Weighted clusters for the spin-1/2 Heisenberg model on a six-coordinated hexagonal net, J = (0.8, 1, 1)

Spins 1/2 sit on an infinite six-coordinated hexagonal net. Its 3D cell has six sites (A1 to A6), and A2(0,0,1) is A2 shifted by (0,0,1) cells. Each cell's 18 bonds form three symmetry classes:
class 1, J₁ = 0.8: A1–A2(0,0,1), A1–A4, A2–A3, A3–A5, A4–A6, A5–A6(0,0,1) (making chains)
class 2, J₂ = 1: A1–A3(1,0,1), A1–A6(0,−1,0), A2–A4(−1,−1,−1), A2–A5(0,−1,0), A3–A6(−1,−1,1), A4–A5(1,0,−1) (making chains)
class 3, J₃ = 1: A1–A2, A1–A4(0,0,1), A2–A3(0,0,−1), A3–A5(0,0,−1), A4–A6(0,0,1), A5–A6 (making chains)
H = Σ J Sᵢ·Sⱼ counts each bond once, with ħ = 1. Bound the ground-state energy per site, e.

Bounds are rounded outwards (lower ones down, upper ones up). Unless stated otherwise, gaps and percentages come from the printed numbers.

Let c₁, c₂, c₃ be the means of ⟨S·S⟩ over each class. Then e = 0.8 c₁ + c₂ + c₃. Adding angular momenta shows 2c₂ + 2c₃ ≥ −3/2 on a four-arm star (A1, A2, A4(0,0,1), A6(0,−1,0), A3(1,0,1)) and 2c₁ + 2c₂ + 2c₃ ≥ −2 on a six-arm star (A1, A2, A4, A2(0,0,1), A4(0,0,1), A6(0,−1,0), A3(1,0,1)). Multiplying by 0.1 and 0.4 and summing gives e ≥ −0.9500.

Any state bounds e from above. These repeat a unit along the given cell vectors, perhaps with commuting or disjoint gates on top, so that interval arithmetic can evaluate them on the infinite lattice.
optimized unit | repeated by | e ≤
18 unentangled spins | (2,1,0) (1,2,0) (0,0,1) | −0.575 + 10⁻⁶
18 spins with 54 commuting gates exp(−iθSᶻSᶻ), one a bond, in local axes | (2,1,0) (1,2,0) (0,0,1) | −0.7027
one 10-site and one 8-site cluster | (2,1,0) (1,2,0) (0,0,1) | −0.6335
one 10-site and one 8-site cluster joined by four 4-site gates | (2,1,0) (1,2,0) (0,0,1) | −0.6743

For Anderson's cluster bound, spread one cell's total couplings, 4.8 for c₁, 6 for c₂ and 6 for c₃, over the matching terms in a cluster, to make an operator W. Averaged over its symmetry copies, ⟨W⟩ = 6e in the ground state, so e ≥ λ/6 for its lowest eigenvalue λ. The weights can be tuned, and other terms added with weights that cancel over equivalent places, since neither changes that average. These are six of 50 clusters tried with tuned weights, each the best trade-off of bound and simplicity in its size range, except III, picked as a weaker contrast:
I, A1 with its six neighbours: A1, A4, A2(0,0,1), A2, A4(0,0,1), A6(0,−1,0), A3(1,0,1)
II, A1 with its six neighbours and two further sites: A1, A4, A2(0,0,1), A2, A4(0,0,1), A6(0,−1,0), A3(1,0,1), A4(0,−1,0), A2(1,0,1)
III, a square with four of its 16 neighbours and two further sites: A1, A2, A5(0,−1,0), A6(0,−1,0), A1(0,0,−1), A2(0,0,1), A5(0,−1,−1), A6(0,−1,1), A3(1,0,0), A4(−1,−1,0)
IV, A1 with its six neighbours and four further sites: A1, A4, A2(0,0,1), A2, A4(0,0,1), A6(0,−1,0), A3(1,0,1), A5(1,0,0), A5(0,−1,0), A4(0,−1,0), A2(1,0,1)
V, A1 with its six neighbours and six further sites: A1, A4, A2(0,0,1), A2, A4(0,0,1), A6(0,−1,0), A3(1,0,1), A1(0,0,1), A1(0,0,−1), A5(1,0,0), A5(0,−1,0), A4(0,−1,0), A2(1,0,1)
VI, A1 with its six neighbours and seven further sites: A1, A4, A2(0,0,1), A3, A6(0,0,1), A5, A2, A4(0,0,1), A6(0,−1,0), A3(1,0,1), A5(1,0,0), A5(0,−1,0), A4(0,−1,0), A2(1,0,1)

The table has certified lower bounds on e, with the number of free weights in brackets. The gap is from a row's best bound to the best trial state's energy, relative to that energy's magnitude, 0.7027.
cluster | sites | bonds by class | equal weights | tuned weights | added pair terms | added four-site terms | gap | seconds
I | 7 | 2+2+2 | −0.9361 | none free | none free | none free | 33% | <0.1
II | 9 | 4+3+2 | −0.9832 | −0.9184 (2) | −0.8428 (4) | none free | 20% | 0.1
III | 10 | 4+6+2 | −1.1869 | −1.0816 (1) | −1.0356 (3) | none free | 47% | 0.2
IV | 11 | 4+5+4 | −1.0289 | −0.9162 (4) | −0.8330 (12) | −0.8295 (48) | 18% | 1
V | 13 | 6+5+6 | −1.1015 | −0.9157 (6) | −0.8243 (20) | not run | 17% | 2
VI | 14 | 8+5+6 | −1.1038 | −0.9156 (7) | −0.8285 (22) | not run | 18% | 3
On V, tuned weights close 47% of the gap from −1.1015 and added pair terms 23%. The 9 sites of II beat the 10 of III by 0.1928.

Number the sites of IV from 1 to 11. Each row's terms share its weight evenly.
for | terms | equal weight | mean in a ground state of that W | tuned weight
c₁ | 1–2, 1–3 | 2.4 | −0.320 | 3.5
c₁ | 6–10, 7–11 | 2.4 | −0.151 | 1.3
c₂ | 1–6, 1–7 | 2.4 | −0.239 | 5.4
c₂ | 4–9, 5–8 | 2.4 | −0.396 | 0.1
c₂ | 10–11 | 1.2 | −0.685 | 0.5
c₃ | 1–4, 1–5 | 3 | −0.347 | 5.6
c₃ | 6–9, 7–8 | 3 | −0.552 | 0.4
Equal weights let c₂ be −0.685 on 10–11 but −0.239 on the equivalent 1–6. Tuning gives these two terms the weights 0.50 and 2.7, and both means become −0.323 in a mixture of the tuned W's lowest states. For total Sᶻ = 1/2, 3/2, 5/2, 7/2, 9/2, W's lowest levels are −5.4989, −5.4956, −5.3639, −5.1972, −4.3406, and no other sector goes below the least of them. With these rounded weights, interval Cholesky factorization proves W ≥ −5.4990, so e ≥ −0.9165. The table's −0.9162 comes from a separate certificate, with the weights tuned to seven decimals.

That optimum still tells apart operators that the lattice makes equivalent. Added terms equalize the sets (a), (b) and (c) in turn, each the best of up to four tried, using three of the eight further free weights.
set | added terms | mean just before its turn | weight
(a) | S·S on 2–7, 3–6 | 0.228 | 1.24
(a) | S·S on 6–11, 7–10 | −0.037 | −1.24
(b) | S·S on 1–10, 1–11 | 0.027 | −1.19
(b) | S·S on 2–6, 3–7 | 0.233 | 1.19
(c) | S·S on 2–10, 3–11 | −0.197 | −0.11
(c) | S·S on 8–9 | 0.196 | 0.11
The seven earlier weights are now 4.53, 0.27, 5.65, 0.32, 0.03, 5.93, 0.07. With this rounding, W ≥ −5.0442, so e ≥ −0.8407, a gain of 0.0758. With unrounded weights, the three steps bring 57.4%, 39.3% and 3.3% of the gain. The table's −0.8330 comes from a separate certificate, with all twelve free weights tuned to seven decimals.

The best lower bound is the table's entry for V with added pair terms, whose certificate isn't printed. So −0.8243 ≤ e ≤ −0.7027, which is 0.1277 to 0.2493 below the unentangled state's −0.575. Diagonalizing 18 sites with periods (1,0,0) (0,1,0) (0,0,3) gives an uncertified −0.6797, which the upper bound rules out for the infinite lattice.
uncertified mean | optimum of cluster V | best trial state | difference × coefficient in e
c₁ | −0.2702 | −0.2860 | −0.0126
c₂ | −0.2444 | −0.1550 | 0.0894
c₃ | −0.3636 | −0.3190 | 0.0446
The last column adds up to 0.1214, which differs from cluster V's gap of 0.1216 owing to rounding.

Retuning cluster V, without added terms, at other values of J₁ gives these bounds, beside its uncertified means:
J₁ | e ≥ | c₁ | c₂ | c₃
0.2 | −0.7786 | −0.17 | −0.37 | −0.38
0.4 | −0.8166 | −0.21 | −0.36 | −0.38
0.6 | −0.8625 | −0.25 | −0.34 | −0.37
1 | −0.9753 | −0.31 | −0.31 | −0.35
1.2 | −1.0409 | −0.34 | −0.29 | −0.34
1.6 | −1.1867 | −0.38 | −0.26 | −0.32
Used as a trial state at another J₁, the original ground state has energy e + (c₁)(J₁ − 0.8), which can't be below that row's bound. Since e ≤ −0.7027, J₁ = 1.6 gives c₁ ≥ (−1.1867 + 0.7027)/0.8 ≥ −0.605 and J₁ = 0.2 gives c₁ ≤ (−0.7786 + 0.7027)/(−0.6) ≤ 0.127.